Band bottom of a hexagonal array of antidots with plane group p31m

A particle in the infinite continuum has H = −∇²/(4π²) + V. The cell is spanned by two unit vectors 120° apart. With centres in fractional coordinates, V = 1.5 in discs of radius 0.13 centred at (0, 1/4), (1/4, 0) and (3/4, 3/4); and V = 0 elsewhere. Bound its least energy E₀.

Bounds are rounded outwards (lower ones down, upper ones up), and each term in a sum's upper bound is rounded up. Percentage widths come from the printed numbers.

The discs fill f = 3×π×0.13²/(√3/2) ≈ 0.183919 of the cell. So ⟨V⟩ ≈ 0.275879, its variance is σ² ≈ 0.3377, and 0 ≤ E₀ ≤ 0.2759. Wave vectors are listed in the reciprocal basis, so exp(2πi G·r) is periodic for integers G = (h, j), and |G|² = (4/3)[h² + hj + j²]. The ground state is periodic, and every wave but the constant has kinetic energy t = |G|² ≥ 4/3. Temple's bound is ⟨V⟩ − σ²/(4/3 − ⟨V⟩) ≥ −0.044, no better than min V. Capping all those t at 4/3 lowers H to 4/3 + V minus 4/3 times the projector on the constant. So E is a lower bound if 4/3 + V − E is positive, with harmonic mean at least 4/3. At E = 0.1363 that mean is 1/(0.183919/(4/3 + 1.3637) + 0.816081/(4/3 − 0.1363)) ≈ 1.33343.

The Fourier coefficients are V(G) = V f F S, where F = 2J₁(x)/x at x = 2π|G| × radius, and S is the mean of exp(−2πi G·r) over the centres. Let w sum |V(G)|² over a set of equivalent G, so that by Parseval the w total σ². Off the constant, H ≥ t, so by the Schur complement any E below 4/3 with Σ w/(t − E) ≤ ⟨V⟩ − E is a lower bound. Try E = 0.1918, with F and w calculated from unrounded values:

G | count | t | x | F | S | w | w/(t − 0.1918) ≤
(1, 0) | 6 | 4/3 | 0.94 | 0.893 | 0.333 | 0.04045 | 0.03544
(1, 1) | 6 | 4 | 1.63 | 0.702 | −0.333 − 0.667i | 0.12485 | 0.03279
(2, 0) | 6 | 16/3 | 1.89 | 0.616 | −0.333 | 0.019283 | 0.00376
(2, 1) | 12 | 28/3 | 2.50 | 0.399 | −0.333 − 0.667i | 0.080905 | 0.00886
(3, 0) | 6 | 12 | 2.83 | 0.283 | 0.333 | 0.00405 | 0.00035
(2, 2) | 6 | 16 | 3.27 | 0.143 | −0.333 | 0.00104 | 0.00007
(3, 1) | 12 | 52/3 | 3.40 | 0.105 | 0.333 | 0.00112 | 0.00007
(4, 0) | 6 | 64/3 | 3.77 | 0.013 | 1 | 7.35×10⁻⁵ | 0.00001

The remaining 0.0659, or 20% of σ², has t ≥ 76/3 and adds at most 0.00263. The total, 0.08398, is under ⟨V⟩ − E ≥ 0.08407, so E₀ ≥ 0.1918, which beats 0.1363.

Now keep all waves below t = Λ, and write [g] for a function's matrix in them. Schur's bound subtracts ([V²] − [V]²)/(Λ − E) from [V]. Capping the kinetic energy at Λ replaces [V] by [1/(Λ + V − E)]⁻¹ − Λ + E, since a positive g is at least [1/g]⁻¹. Either way, E is a lower bound if t plus that matrix has no eigenvalue below E.

waves | Λ | Ritz (upper) | Schur | capped | width/(⟨V⟩ − E₀) | time
1 | 4/3 | 0.28 | 0.01 | 0.13 | 239% | 4 ms
7 | 4 | 0.246 | 0.181 | 0.195 | 81% | 4 ms
19 | 28/3 | 0.2188 | 0.2081 | 0.2088 | 16% | 6 ms
73 | 28 | 0.2138 | 0.2120 | 0.2121 | 2.7% | 18 ms
199 | 76 | 0.21330 | 0.21293 | 0.21294 | 0.57% | 0.1 s
595 | 676/3 | 0.213196 | 0.213129 | 0.213129 | 0.11% | 1.9 s

So 0.213129 ≤ E₀ ≤ 0.213196. From 73 waves on, the width falls about as Λ^−1.6. The Ritz state has kinetic energy 0.051, and 11% of its weight in the discs, which fill 18%.

Second-order perturbation theory has Σw/t ≈ 0.03034 + 0.03121 + 0.00362 + 0.00867 + 0.00034 + 0.00007 + 0.00006 + 3×10⁻⁶, plus at most 0.00261. Its energy, in [0.1989, 0.2016], is provably too low.

At other strengths:

V scaled by | ⟨V⟩ | capped, one wave | E₀ from 199 waves
−1 | −0.2759 | −0.6956 | [−0.36422, −0.36355]
0.25 | 0.0690 | 0.0556 | [0.06445, 0.06449]
1 | 0.2759 | 0.1363 | [0.21294, 0.21330]
4 | 1.1035 | 0.2064 | [0.4814, 0.4842]